Handy–Bessis bounds for the potential −5x³ + 50x² + 2x on −1 < x < 1

A particle is held in −1 < x < 1 by hard walls, where ψ = 0. It has H = ½p² + V, with V = −5x³ + 50x² + 2x and ħ = m = 1. Bound the lowest level, E₀.

Bounds, including derived ones, are rounded outwards (lower ones down, upper ones up). Widths and widening factors come from the printed numbers.

The lowest state has no node, so μₜ = ∫xᵗψ dx are the moments of a positive measure. For a test function h, (H − E)h = R with
  R = −0.5h″ + (−5x³ + 50x² + 2x − E)h.
At E = E₀, ∫Rψ dx = −σ₋h(−1) − σ₊h(1), where σ₋ = 0.5|ψ′| at x = −1 and σ₊ = 0.5|ψ′| at x = 1. Taking h = xᵗ gives
  −5μₜ₊₃ + 50μₜ₊₂ + 2μₜ₊₁ − Eμₜ − 0.5t(t − 1)μₜ₋₂ + σ₋·(−1)ᵗ + σ₊ = 0
With μ₀ = 1, in terms of E, μ₁, μ₂, μ₃ and μ₄,
  σ₊ = 0.5E − μ₁ + 0.5Eμ₁ − 26μ₂ − 22.5μ₃ + 2.5μ₄
  σ₋ = 0.5E − μ₁ − 0.5Eμ₁ − 24μ₂ + 27.5μ₃ − 2.5μ₄
  μ₅ = −0.2 + 0.2E − 0.4μ₁ − 10μ₂ − 0.2Eμ₂ + 1.4μ₃ + 10μ₄
  μ₆ = −2 + 2E − 4.6μ₁ + 0.2Eμ₁ − 100.4μ₂ − 2Eμ₂ + 4μ₃ − 0.2Eμ₃ + 101.4μ₄

Their Hankel matrix must be positive, also when weighted by 1 − x². Where that fails, some h has R > 0 and is not negative at a wall, which the integral above forbids at E₀. At E = 2,
  h = x⁵ + 2000x⁴ − 1000x² + 400
  h″ = 20x³ + 24000x² − 2000
  R = −5x⁸ − 9950x⁷ + 100002x⁶ + 8998x⁵ − 54000x⁴ − 4010x³ + 10000x² + 800x + 200
R is positive for −1 < x < 1, with minimum 180 at x ≈ −0.0397. As h > 0 too, the local energy E + R/h exceeds E, and E₀ > 2 (Barta).
At E = 7,
  h = −x⁷ + 100x⁶ − 150x⁴ − 6x³ + 92x² + 4x − 17.4
  h″ = −42x⁵ + 3000x⁴ − 1800x² − 36x + 184
  R = 5x¹⁰ − 550x⁹ + 4998x⁸ + 957x⁷ − 8170x⁶ − 1039x⁵ + 4118x⁴ + 513x³ − 606x² − 44.8x + 29.8
R is positive for −1 < x < 1, with minimum 0.88 at x ≈ 0.285. Here h(−1) = 27.6 and h(1) = 21.6, and h changes sign at x ≈ −0.604 and 0.529. Kept only where h < 0, so that hR < 0, the test function is a trial state of energy below E, so E₀ < 7.
The table has the best bounds found as more moments are used, each with an exactly checked h. Diagonalization guides the search for E. The interval's width is relative to the first excitation energy, E₁ − E₀ ≈ 10.0.

moments up to | matrix size | E₀ | width | seconds
x⁴ | 3 | ≥ −0.1 | — | 0.02
x⁶ | 4 | ≥ 0.9 | — | 0.02
x⁸ | 5 | [3.1, 11.3] | 0.82 | 0.03
x¹⁰ | 6 | [4.1, 6.7] | 0.26 | 0.04
x¹² | 7 | [4.55, 5.33] | 0.078 | 0.04
x¹⁴ | 8 | [4.91, 5.12] | 0.021 | 0.05
x¹⁶ | 9 | [4.968, 5.011] | 0.0043 | 0.06
x²⁰ | 11 | [4.9924, 4.9936] | 1.2×10⁻⁴ | 0.09
x²⁴ | 13 | [4.993081, 4.993102] | 2.1×10⁻⁶ | 0.1
x²⁸ | 15 | [4.9930923, 4.9930926] | 3.0×10⁻⁸ | 0.2

With moments up to x¹²: leaving out the matrix weighted by 1 − x² widens the interval to [4.55, 6.7], by a factor of 2.8. Leaving out the sign of σ₋ and σ₊ widens the interval to [4.50, 5.33], by a factor of 1.06.

E₀ is concave in the coefficient of x in V, with slope ⟨x⟩. The same method gives E₀ ≥ 4.998803 at 1.4 and E₀ ≥ 4.983809 at 2.6. The chords to E₀ ≤ 4.9930926 at 2 put ⟨x⟩ in [−0.0155, −0.0095], and diagonalization gives −0.0125.

Let E* be the lowest level for V = −5x³ + 25x² + 2x. With test functions h,
  R = −0.5h″ + (−5x³ + 25x² + 2x − E)h
  −5μₜ₊₃ + 25μₜ₊₂ + 2μₜ₊₁ − Eμₜ − 0.5t(t − 1)μₜ₋₂ + σ₋·(−1)ᵗ + σ₊ = 0
  σ₊ = 0.5E − μ₁ + 0.5Eμ₁ − 13.5μ₂ − 10μ₃ + 2.5μ₄
  σ₋ = 0.5E − μ₁ − 0.5Eμ₁ − 11.5μ₂ + 15μ₃ − 2.5μ₄
  μ₅ = −0.2 + 0.2E − 0.4μ₁ − 5μ₂ − 0.2Eμ₂ + 1.4μ₃ + 5μ₄
At E = 3,
  h = x⁷ − 30x⁶ − 10x⁵ + 60x⁴ + 11x³ − 44x² − 2.5x + 14.6
  h″ = 42x⁵ − 900x⁴ − 200x³ + 720x² + 66x − 88
  R = −5x¹⁰ + 175x⁹ − 698x⁸ − 613x⁷ + 1515x⁶ + 624x⁵ − 795.5x⁴ − 156.5x³ + 132x² + 3.7x + 0.2
R is positive for −1 < x < 1, with minimum 0.17 at x ≈ −0.0137. Also h > 0, so E* > 3.
At E = 7,
  h = x⁵ − 100x⁴ + 150x² − 48
  h″ = 20x³ − 1200x² + 300
  R = −5x⁸ + 525x⁷ − 2498x⁶ − 957x⁵ + 4450x⁴ + 530x³ − 1650x² − 96x + 186
R is positive for −1 < x < 1, with minimum 2.3 at x ≈ 0.467. Here h(−1) = 1 and h(1) = 3, and h changes sign at x ≈ −0.682 and 0.678, so E* < 7.
Moments up to x²⁸ put E* in [3.5407812, 3.5407813], and E* − E₀ in [−1.4523114, −1.4523110].